Ground-state bootstrap of coupled anharmonic modes

On the whole of ℝ², with ħ = 1, H = ½(p_x² + p_y²) + V and
  V = −0.5x² + 0.25x⁴ − 2y² + y⁴ + x²y² − 0.5xy³ − 0.5y.
Bound the ground energy E₀ on both sides.

Bounds, including derived ones, are rounded outwards (lower ones down, upper ones up). Widths, growth factors and percentages come from the printed numbers, and keep two significant digits.

The partial derivatives of V are
  V_x = x³ + 2xy² − 0.5y³ − x
  V_y = 2x²y − 1.5xy² + 4y³ − 4y − 0.5
Stationarity, ⟨[H, O]⟩ = 0, gives
  O = xp_x: ⟨p_x²⟩ = ⟨x⁴⟩ + 2⟨x²y²⟩ − 0.5⟨xy³⟩ − ⟨x²⟩
  O = yp_y: ⟨p_y²⟩ = 2⟨x²y²⟩ − 1.5⟨xy³⟩ + 4⟨y⁴⟩ − 4⟨y²⟩ − 0.5⟨y⟩
  O = p_x: ⟨x³⟩ + 2⟨xy²⟩ − 0.5⟨y³⟩ − ⟨x⟩ = 0
  O = p_y: 2⟨x²y⟩ − 1.5⟨xy²⟩ + 4⟨y³⟩ − 4⟨y⟩ − 0.5 = 0
So E₀ = ⟨ε⟩, with ε = 0.75x⁴ + 3x²y² − 1.5xy³ + 3y⁴ − x² − 4y² − 0.75y.

Every state has ⟨O†O⟩ ≥ 0, and the ground state also has ⟨O†[H, O]⟩ ≥ 0, as O cannot lower its energy. For O = ∂_x + W, with a polynomial W, these are ⟨P⟩ ≥ 0 and ⟨N⟩ ≥ 0, where
  P = xV_x + W² − W_x, N = ½V_xx − 2WV_x + 0.5|∇W|², and likewise in the other variables.

From below:
  O = ∂_x − 0.1 + x − 0.3y + 0.1x² + 0.1y²: P₁ = 1.01x⁴ + 2.02x²y² − 0.5xy³ + 0.01y⁴ + 0.2x³ − 0.06x²y + 0.2xy² − 0.06y³ − 0.02x² − 0.6xy + 0.07y² − 0.4x + 0.06y − 0.99
  O = ∂_y − 0.6 − 0.2x + 0.5y + 0.2x² − 0.1xy + 0.5y²: P₂ = 0.04x⁴ − 0.04x³y + 2.21x²y² − 1.6xy³ + 4.25y⁴ − 0.08x³ + 0.24x²y − 0.3xy² + 0.5y³ − 0.2x² − 0.08xy − 4.35y² + 0.34x − 2.1y − 0.14
  ε − 0.5P₁ − 0.5P₂ = 0.225x⁴ + 0.02x³y + 0.885x²y² − 0.45xy³ + 0.87y⁴ − 0.06x³ − 0.09x²y + 0.05xy² − 0.22y³ − 0.89x² + 0.34xy − 1.86y² + 0.03x + 0.27y + 0.565
This equals −0.64 + vᵀGv, where the positive pivots of G's Gaussian elimination show that it is a sum of squares:
  v = (y², xy, x², y, x, 1), G = [0.87, −0.225, 0.33, −0.11, −0.001, −0.96; −0.225, 0.225, 0.01, 0.026, −0.002, 0.17; 0.33, 0.01, 0.225, −0.043, −0.03, −0.46; −0.11, 0.026, −0.043, 0.06, 0, 0.135; −0.001, −0.002, −0.03, 0, 0.03, 0.015; −0.96, 0.17, −0.46, 0.135, 0.015, 1.205], pivots ≈ 0.87, 0.17, 0.045, 0.046, 0.012, 0.018
Hence E₀ ≥ −0.64.

From above:
  O = ∂_x + 1.6x − 0.1y: N₃ = −3.2x⁴ + 0.2x³y − 6.4x²y² + 2xy³ − 0.1y⁴ + 4.7x² − 0.2xy + y² + 0.785
  O = ∂_y − 0.1x + 2.3y: N₄ = 0.4x³y − 9.5x²y² + 7.7xy³ − 18.4y⁴ + x² − 2.3xy + 24.4y² − 0.1x + 2.3y + 0.65
  −ε − 0.26N₃ − 0.18N₄ + 0.01V_x − 0.08V_y = 0.082x⁴ − 0.124x³y + 0.374x²y² − 0.406xy³ + 0.338y⁴ + 0.01x³ − 0.16x²y + 0.14xy² − 0.325y³ − 0.402x² + 0.466xy − 0.652y² + 0.008x + 0.656y − 0.2811
This equals −0.98 + vᵀGv:
  v = (y², xy, x², y, x, 1), G = [0.338, −0.203, 0.11, −0.1625, −0.023, −0.42; −0.203, 0.154, −0.062, 0.093, 0.03, 0.24; 0.11, −0.062, 0.082, −0.11, 0.005, −0.21; −0.1625, 0.093, −0.11, 0.188, −0.007, 0.328; −0.023, 0.03, 0.005, −0.007, 0.018, 0.004; −0.42, 0.24, −0.21, 0.328, 0.004, 0.6989], pivots ≈ 0.34, 0.032, 0.046, 0.039, 0.0057, 0.027
Hence E₀ ≤ 0.98.

Give weight 1 to x and y and weight 2 to each momentum. Both conditions, for all O up to a total weight, and stationarity, for products of two such O, form a semidefinite program in the moments. Its least and greatest ⟨H⟩ bound E₀, and its duals are checked exactly. The width between the bounds is relative to the zero-point energy, E₀ − min V ≈ 1.79.

constraints | free moments | lower | upper | width | seconds
⟨V⟩ with position moments only | 14 | −1.6526 | none | — | 0.01
weight 2, without ⟨O†[H, O]⟩ ≥ 0 | 11 | −0.49 | none | — | 0.02
weight 2 (8 operators) | 17 | −0.49 | 0.75 | 0.69 | 0.03
weight 3 (16 operators) | 35 | 0.104 | 0.32 | 0.12 | 0.09
weight 4 (30 operators) | 52 | 0.13337 | 0.145 | 0.0065 | 0.4
weight 5 (50 operators) | 85 | 0.1337008 | 0.133749 | 2.7×10⁻⁵ | 2
weight 6 (80 operators) | 115 | 0.13370375 | 0.13370396 | 1.2×10⁻⁷ | 11

Trial states give E₀ ≤ 0.169 (Hartree product) and E₀ ≤ 0.13370379 (44 oscillator states a variable). The bootstrap's upper bound passes the first at weight 4.

With constraints left out at weight 5, each bound's distance from the opposite end of the best interval, [0.13370375, 0.13370379], grows by the factor in brackets:

restriction | lower | upper
momenta appear in no product | 0.115 (×6300) | 0.58 (×9900)
⟨O†O⟩ only without momenta | 0.13335 (×120) | 0.1361 (×53)
⟨O†[H, O]⟩ ≥ 0 only to weight 4, stationarity kept | 0.13337 (×110) | 0.145 (×250)
⟨O†O⟩ only to weight 4 | 0.133654 (×17) | 0.1354 (×37)
no O of weight 5 acts on x | 0.133604 (×33) | 0.1370 (×73)

The same constraints bound other means. The further columns are uncertified.

mean of | certified at weight 5 | a loose optimum at weight 2, without ⟨O†[H, O]⟩ ≥ 0 | Hartree product state
x | [0.15047, 0.15053] | 0.014 | 0.20
y | [0.46536, 0.46547] | 0.067 | 0.48
x² | [0.48229, 0.48233] | 0.55 | 0.46
y² | [0.61303, 0.61310] | 0.93 | 0.60
xy | [0.12816, 0.12821] | 0.22 | 0.095
x⁴ | [0.62369, 0.62376] | 0.66 | 0.57
p_x² | [0.58815, 0.58819] | 0.50 | 0.61

The covariance of x and y is in [0.05809, 0.05819], so they are correlated. The variance of x is at least 0.459, so the dipole sum rule makes its polarizability at least 4 × 0.459² ≥ 0.842. A Gaussian with variances 0.42 and 0.29, centred at (0.2, 0.49), gives E₀ ≤ 0.269, above the best upper bound by 7.6% of the zero-point energy.